A particle in a polyiamond of 36 triangles

·· ▼A ▲B ·· ▲C ▼D ▲E ▼F ··
▼G ▲H ▼I ▲J ▼K ▲L ▼M ▲N ··
▲O ▼P ▲Q ▼R ▲S ▼T ▲U ▼V ▲W
▼X ▲Y ▼Z ▲a ▼b ▲c ▼d ▲e ··
·· ·· ▲f ▼g ▲h ▼i ▲j ·· ··

These equilateral triangles of side 1 are joined along their common edges. Bound the lowest eigenvalue λ₁ of the continuum −∇² with hard walls. How fast do the bounds converge?

Bounds are rounded outwards (lower ones down, upper ones up), and the tabulated levels μ are rounded down. Gaps and errors come from the printed numbers.

The area is 9√3, so Faber–Krahn gives λ₁ ≥ 1.165. Along the three lattice directions, chord lengths ℓ are at most (5, 5, 5) in S; (5, 5, 4) in R, T and b; (5, 4, 4) in J, L, Q, U, a and c. Each chord costs at least π²/ℓ², |∇ψ|² is 2/3 of the three squared derivatives' sum, and no triangle, listed or not, has a smaller Σ1/ℓ² than the first, so λ₁ ≥ (2π²/3)(1/25 + 1/25 + 1/25) ≥ 0.7895.

Crouzeix–Raviart functions are linear on each triangle and match only at edge midpoints. Their lowest level μ obeys μu = 16u − 4s, where s sums u over the other edges of an edge's two triangles. By Collatz–Wielandt, the largest s/u for any positive u on the 43 inner edges bounds μ from below:

edge | u | s | s/u ≤
AB | 9 | 31 | 3.445
BI | 31 | 9 + 44 + 61 = 114 | 3.678
CD | 16 | 40 + 18 = 58 | 3.625
CK | 40 | 16 + 67 + 65 = 148 | 3.700
DE | 18 | 16 + 14 + 33 = 63 | 3.500
EF | 14 | 18 + 33 = 51 | 3.643
EM | 33 | 18 + 14 + 56 + 32 = 120 | 3.637
GH | 24 | 44 + 44 = 88 | 3.667
HI | 44 | 31 + 24 + 44 + 61 = 160 | 3.637
HP | 44 | 24 + 44 + 32 + 61 = 161 | 3.660
IJ | 61 | 31 + 44 + 67 + 82 = 224 | 3.673
JK | 67 | 40 + 61 + 82 + 65 = 248 | 3.702
JR | 82 | 61 + 67 + 82 + 93 = 303 | 3.696
KL | 65 | 40 + 67 + 56 + 77 = 240 | 3.693
LM | 56 | 33 + 65 + 77 + 32 = 207 | 3.697
LT | 77 | 65 + 56 + 90 + 74 = 285 | 3.702
MN | 32 | 33 + 56 + 28 = 117 | 3.657
NV | 28 | 32 + 49 + 21 = 102 | 3.643
OP | 32 | 44 + 13 + 61 = 118 | 3.688
OX | 13 | 32 + 15 = 47 | 3.616
PQ | 61 | 44 + 32 + 82 + 66 = 224 | 3.673
QR | 82 | 82 + 61 + 66 + 93 = 302 | 3.683
QZ | 66 | 61 + 82 + 39 + 62 = 244 | 3.697
RS | 93 | 82 + 82 + 90 + 89 = 343 | 3.689
ST | 90 | 77 + 93 + 89 + 74 = 333 | 3.700
Sb | 89 | 93 + 90 + 74 + 72 = 329 | 3.697
TU | 74 | 77 + 90 + 49 + 57 = 273 | 3.690
UV | 49 | 28 + 74 + 57 + 21 = 180 | 3.674
Ud | 57 | 74 + 49 + 56 + 31 = 210 | 3.685
VW | 21 | 28 + 49 = 77 | 3.667
XY | 15 | 13 + 39 = 52 | 3.467
YZ | 39 | 66 + 15 + 62 = 143 | 3.667
Za | 62 | 66 + 39 + 74 + 50 = 229 | 3.694
ab | 74 | 89 + 62 + 50 + 72 = 273 | 3.690
ag | 50 | 62 + 74 + 21 + 27 = 184 | 3.680
bc | 72 | 89 + 74 + 56 + 47 = 266 | 3.695
cd | 56 | 57 + 72 + 47 + 31 = 207 | 3.697
ci | 47 | 72 + 56 + 26 + 20 = 174 | 3.703
de | 31 | 57 + 56 = 113 | 3.646
fg | 21 | 50 + 27 = 77 | 3.667
gh | 27 | 50 + 21 + 26 = 97 | 3.593
hi | 26 | 47 + 27 + 20 = 94 | 3.616
ij | 20 | 47 + 26 = 73 | 3.650

So μ ≥ 16 − 4×174/47 = 56/47, from ci. Liu's bound 1/λ₁ ≤ 1/μ + (0.1893h)² allows for what such functions miss on triangles of side h. With h = 1 it gives λ₁ ≥ 1.142. From above, take a continuous piecewise linear ψ with these values on the lattice with h = 1/2, where dots lie on the wall:

     ·   ·   ·       ·   ·   ·   ·   ·
       ·   1   ·   ·   3   3   2   ·
 ·   ·   ·   3   ·   7   8   6   ·
   ·   2   6   9  11  13  11   6   ·
     ·   7  12  16  17  16  11   5   ·
   ·   5  11  16  19  18  14   8   2   ·
 ·   3   8  13  17  18  15   9   ·   ·   ·
   ·   3   6  11  14  13   9   3   ·
     ·   ·   ·   8   9   7   ·   ·   ·
           ·   2   4   4   2   ·
         ·   ·   ·   ·   ·   ·   ·

With Σψ² = 5256 and Σψψ′ = 14181 over neighbouring pairs, λ₁ ≤ 32(15768 − 14181)/(15768 + 14181) ≤ 1.696. On finer meshes, the same two methods give:

h | edges | μ | lower | upper | gap/upper | time
1/2 | 194 | 1.4161 | 1.3983 | 1.6840 | 17% | 20 ms
1/4 | 820 | 1.48358 | 1.4786 | 1.5890 | 6.9% | 30 ms
1/8 | 3368 | 1.51181 | 1.51053 | 1.55486 | 2.9% | 80 ms
1/16 | 13648 | 1.52367 | 1.52334 | 1.54167 | 1.2% | 0.7 s (also bounding λ₂ to λ₅)

Given λ₂ ≥ 3.45 from the last mesh, Lehmann–Goerisch with 3289 quartic functions narrows this to 1.532417 ≤ λ₁ ≤ 1.532495.

Against λ₁ ≈ 1.53246, halving h divides the lower bound's error by 2.49, 2.46 and 2.40 in turn, and the upper bound's by 2.68, 2.52 and 2.43. The widest corners are 300°, where ψ grows as r^(3/5), so the factor should tend to 2^(6/5) = 2.30 rather than 4.